The best order of 7 unequal ions on a ring

7 classical particles move on a circle of radius 1: 3 of kind A (charge q = 1), 1 of kind B (charge q = 4) and 3 of kind C (charge q = 6). A pair at chord distance r adds qq′/r. Find the order in the ground state, and enclose its energy E₀.

Bounds, including the cost of other orders, are rounded outwards (lower ones down, upper ones up), and the closest rival's energy down and its slack up. Percentages come from the printed bounds.

Clusters first. Each pair is best off diametrically opposite, which gives AA 3 × 0.5, AB 3 × 2, AC 9 × 3, BC 3 × 12, CC 3 × 18. So E₀ ≥ 124.5. The sum of a triple's three such pair energies has the minimum (certified as below) AAA 1.732 (×1), AAB 5.032 (×3), AAC 7.158 (×9), ABC 18.665 (×9), ACC 26.110 (×9), BCC 48.317 (×3), CCC 62.354 (×1). Each pair lies in 5 triples, and dividing the total by 5 gives E₀ ≥ 138.30. The 35 clusters of 4, divided by 10, give 149.56. The 21 clusters of 5, divided by 10, give 159.45.

In a fixed cyclic order a pair's angle θ stays between 0 and 2π, and with r = 2 sin(θ/2) its energy has a second derivative of at least (1/8)qq′. Under shifts δ with Σqδ = 0, the pairs' Taylor terms ½ × (1/8)qq′(δ − δ′)² add up to (25/16)Σqδ², as Σq = 25. So trial angles with net torques G (per radian) bound their whole order by E ≥ E_trial − Σ (4/25)G²/q. Take ABCACAC at 0, 42, 111, 161, 211, 261, 311 degrees. For each later particle, a row gives the distance, the pair energy and the torque on that particle, each calculated from the angles.
A₁ | 0.717, 5.5809, 7.269 | 1.648, 3.6402, 1.251 | 1.973, 0.507, 0.042 | 1.927, 3.1132, −0.432 | 1.521, 0.6575, −0.281 | 0.829, 7.2343, −7.937
B₂ | 1.133, 21.1862, 15.413 | 1.723, 2.3212, 0.684 | 1.991, 12.0555, 0.58 | 1.885, 2.1217, −0.376 | 1.427, 16.8244, −8.267
C₃ | 0.845, 7.0986, 7.612 | 1.532, 23.4973, 9.858 | 1.932, 3.1058, 0.416 | 1.97, 18.2777, −1.611
A₄ | 0.845, 7.0986, 7.612 | 1.532, 0.6527, 0.274 | 1.932, 3.1058, 0.416
C₅ | 0.845, 7.0986, 7.612 | 1.532, 23.4973, 9.858
A₆ | 0.845, 7.0986, 7.612
particle | G | slack
A₁ | 0.088 | 0.0012
B₂ | −0.765 | 0.023
C₃ | 0.389 | 0.0040
A₄ | 0.036 | 0.00021
C₅ | 0.148 | 0.00058
A₆ | 0.033 | 0.00017
C₇ | 0.071 | 0.00013
The rows' pair energies sum to 20.7331 + 54.509 + 51.9794 + 10.8571 + 30.5959 + 7.0986. The minimum for ABCACAC is therefore in [175.743, 175.774].

trial for ABCACAC | lower | upper | gap/E₀
equal spacing | 155 | 179 | 14%
equilibrium rounded to 5° | 175.57 | 175.79 | 0.13%
equilibrium rounded to 1° | 175.743 | 175.774 | 0.018%
equilibrium rounded to 0.1° | 175.76755 | 175.76807 | 0.00030%
Measured from the final upper bound, the cluster bounds leave 29%, 21%, 15% and 9.3%.

The closest rival, ABACACC, taken at 0, 41, 82, 131, 181, 231, 311, has the torques −0.095, 0.14, 0.177, −0.296, −0.106, −0.104, 0.285, so it can't go below its energy less its slack, 175.963 − 0.014 = 175.949. Certifying all 10 orders (up to rotation and reflection) at their equilibria, in interval arithmetic, took 0.01 s.
rank | order | spacings, each to the nearest degree | E, at least
1 | ABCACAC | 42, 70, 50, 50, 50, 50, 49 | 175.76799
2 | ABACACC | 41, 41, 49, 50, 50, 80, 49 | 175.961
3 | AACACBC | 25, 47, 50, 50, 71, 70, 47 | 176.012
4 | AACBACC | 25, 47, 70, 42, 49, 80, 48 | 176.157
5 | AACABCC | 25, 47, 49, 41, 70, 80, 48 | 176.176
6 | AABCACC | 24, 39, 69, 50, 50, 80, 47 | 176.259
7 | AABCCAC | 24, 39, 70, 81, 50, 50, 47 | 176.279
8 | AABACCC | 24, 39, 41, 49, 81, 80, 47 | 176.496
9 | AAACBCC | 23, 23, 46, 70, 71, 80, 46 | 176.605
10 | AAABCCC | 23, 23, 38, 69, 81, 80, 46 | 176.94
The first equilibrium's energy is at most 175.76800. So 175.76799 ≤ E₀ ≤ 175.76800, and the ground state is ABCACAC. Any inequivalent order costs at least 0.19 more, about 0.11% of E₀.